Barta and Temple with polynomials for a Coulomb-plus-quadratic potential in a ball

(a) A particle in the unit ball, with ψ = 0 on the boundary, has H = −∇² + V with V = −4/r − 2r² (ħ²/2m = 1). E₀ is its lowest energy with angular momentum ℓ = 2. Enclose E₀.
(b) As in (a), with V = −4/r − 12r².

Bounds are rounded outwards (lower ones down, upper ones up), the second level without V is rounded down, and energy variances are rounded up. Gaps and percentages come from the rounded numbers as printed.

(a) Writing ψ = r²Yf(r), with Y a spherical harmonic, makes f a radial function in 7 dimensions, with ∇²f = f″ + 6f′/r and weight r⁶.

If f > 0 inside, Barta's inequality gives E₀ ≥ inf U, where U = Hf/f.

For f = (1 − r)(1 − 3r/4) = 1 − 7r/4 + 3r²/4, Hf = 13/(2r) − 7/2 − 3r − 2r² + 7r³/2 − 3r⁴/2, and
  r(4 − 3r)(U − 122/5) = 26 − 428r/5 + 366r²/5 − 8r³ + 6r⁴ = (r − 2/3)²(36/5 + 6r²) + (190/3)(r − 3/5)² ≥ 0
so E₀ ≥ 122/5 = 24.4.

Without V the second level of this sector is j² > 82, with j the second zero of the Bessel function of order 5/2. As for hydrogen, −(1/12)∇² − 4/r ≥ −(2/3)²/(1/12) = −16/3, which leaves 11/12 of the kinetic energy. As
  V + 4/r + 2 = 2 − 2r² = 2(1 − r²) ≥ 0
H's second level is E₁ ≥ 451/6 − 16/3 − 2 > 67 = ρ. If E₁ ≥ ρ, then (H − E₀)(H − ρ) ≥ 0, so a state of mean energy η < ρ and variance σ² gives Temple's bounds η − σ²/(ρ − η) ≤ E₀ ≤ η.

For f = 1 − 7r/4 + 3r²/4, (H − 26)f = 13/(2r) − 59/2 + 85r/2 − 43r²/2 + 7r³/2 − 3r⁴/2. Averaging over the normalized measure, ⟨rⁿ⟩ = 7/(n + 7). Then
  ‖f‖² = ⟨1 − 7r/2 + 73r²/16 − 21r³/8 + 9r⁴/16⟩ = 1 − 49/16 + 511/144 − 147/80 + 63/176 = 13/1980
  (f, (H − 26)f) = ⟨13/(2r) − 327/8 + 99r − 118r² + 73r³ − 95r⁴/4 + 21r⁵/4 − 9r⁶/8⟩ = 91/12 − 327/8 + 693/8 − 826/9 + 511/10 − 665/44 + 49/16 − 63/104 = −139/102960
  ‖(H − 26)f‖² = ⟨169/(4r²) − 767/(2r) + 5691/4 − 2787r + 12481r²/4 − 4107r³/2 + 3393r⁴/4 − 278r⁵ + 307r⁶/4 − 21r⁷/2 + 9r⁸/4⟩ = 1183/20 − 5369/12 + 5691/4 − 19509/8 + 87367/36 − 28749/20 + 23751/44 − 973/6 + 2149/52 − 21/4 + 21/20 = 259/10296
so η = 26 + (−139/102960)/(13/1980) = 17437/676 and σ² = (259/10296)/(13/1980) − (139/676)² < 3.79. Thus E₀ ≥ 17437/676 − 3.79/(67 − 17437/676) > 25.702.

So 25.702 ≤ E₀ ≤ 25.795, a gap of 0.28% of the kinetic energy (33.3). Numerically (uncertified) E₀ ≈ 25.7642. On the same scale the lower bounds 24.400 and 25.702 miss it by 4.1% and 0.19%, and the upper by 0.092%.

(b) For f = (1 − r)(1 − 3r/4) = 1 − 7r/4 + 3r²/4, Hf = 13/(2r) − 7/2 − 3r − 12r² + 21r³ − 9r⁴, and
  r(4 − 3r)(U − 119/6) = 26 − 202r/3 + 119r²/2 − 48r³ + 36r⁴ = 36(r² − 2r/3 − 1/16)² + 48(r − 211/288)² + 41/432 ≥ 0
so E₀ ≥ 119/6 > 19.833.

For f = (1 − r)(1 − r/3 − r²/3) = 1 − 4r/3 + r³/3, Hf = 4/r + 16/3 − 8r − 40r²/3 + 16r³ − 4r⁵, and
  r(3 − r − r²)(U − 61/3) = 12 − 33r + 73r²/3 − 47r³/3 + 12r⁴ + 12r⁵ = (r − 5/8)²(977/32 + 643r/48 + 27r² + 12r³) + (151/2048 − 211r/3072) ≥ 0
so E₀ ≥ 61/3 > 20.333.

As for hydrogen, −(1/12)∇² − 4/r ≥ −(2/3)²/(1/12) = −16/3, which leaves 11/12 of the kinetic energy. As
  V + 4/r + 12 = 12 − 12r² = 12(1 − r²) ≥ 0
H's second level is E₁ ≥ 451/6 − 16/3 − 12 > 57 = ρ.

For f = 1 − 4r/3 + r³/3, (H − 21)f = 4/r − 47/3 + 20r − 40r²/3 + 9r³ − 4r⁵. Averaging over the normalized measure, ⟨rⁿ⟩ = 7/(n + 7). Then
  ‖f‖² = ⟨1 − 8r/3 + 16r²/9 + 2r³/3 − 8r⁴/9 + r⁶/9⟩ = 1 − 7/3 + 112/81 + 7/15 − 56/99 + 7/117 = 592/57915
  (f, (H − 21)f) = ⟨4/r − 21 + 368r/9 − 116r²/3 + 194r³/9 − 16r⁴/3 − 76r⁵/9 + 25r⁶/3 − 4r⁸/3⟩ = 14/3 − 21 + 322/9 − 812/27 + 679/45 − 112/33 − 133/27 + 175/39 − 28/45 = 28/6435
  ‖(H − 21)f‖² = ⟨16/r² − 376/(3r) + 3649/9 − 2200r/3 + 8008r²/9 − 2446r³/3 + 4552r⁴/9 − 344r⁵/3 − 79r⁶ + 320r⁷/3 − 72r⁸ + 16r¹⁰⟩ = 112/5 − 1316/9 + 3649/9 − 1925/3 + 56056/81 − 8561/15 + 31864/99 − 602/9 − 553/13 + 160/3 − 168/5 + 112/17 = 24032/984555
so η = 21 + (28/6435)/(592/57915) = 3171/148 and σ² = (24032/984555)/(592/57915) − (63/148)² < 2.21. Thus E₀ ≥ 3171/148 − 2.21/(57 − 3171/148) > 21.363.

So 21.363 ≤ E₀ ≤ 21.426, a gap of 0.19% of the kinetic energy (33.2). Numerically (uncertified) E₀ ≈ 21.4087. On the same scale the lower bounds 19.833, 20.333 and 21.363 miss it by 4.7%, 3.2% and 0.14%, and the upper by 0.052%.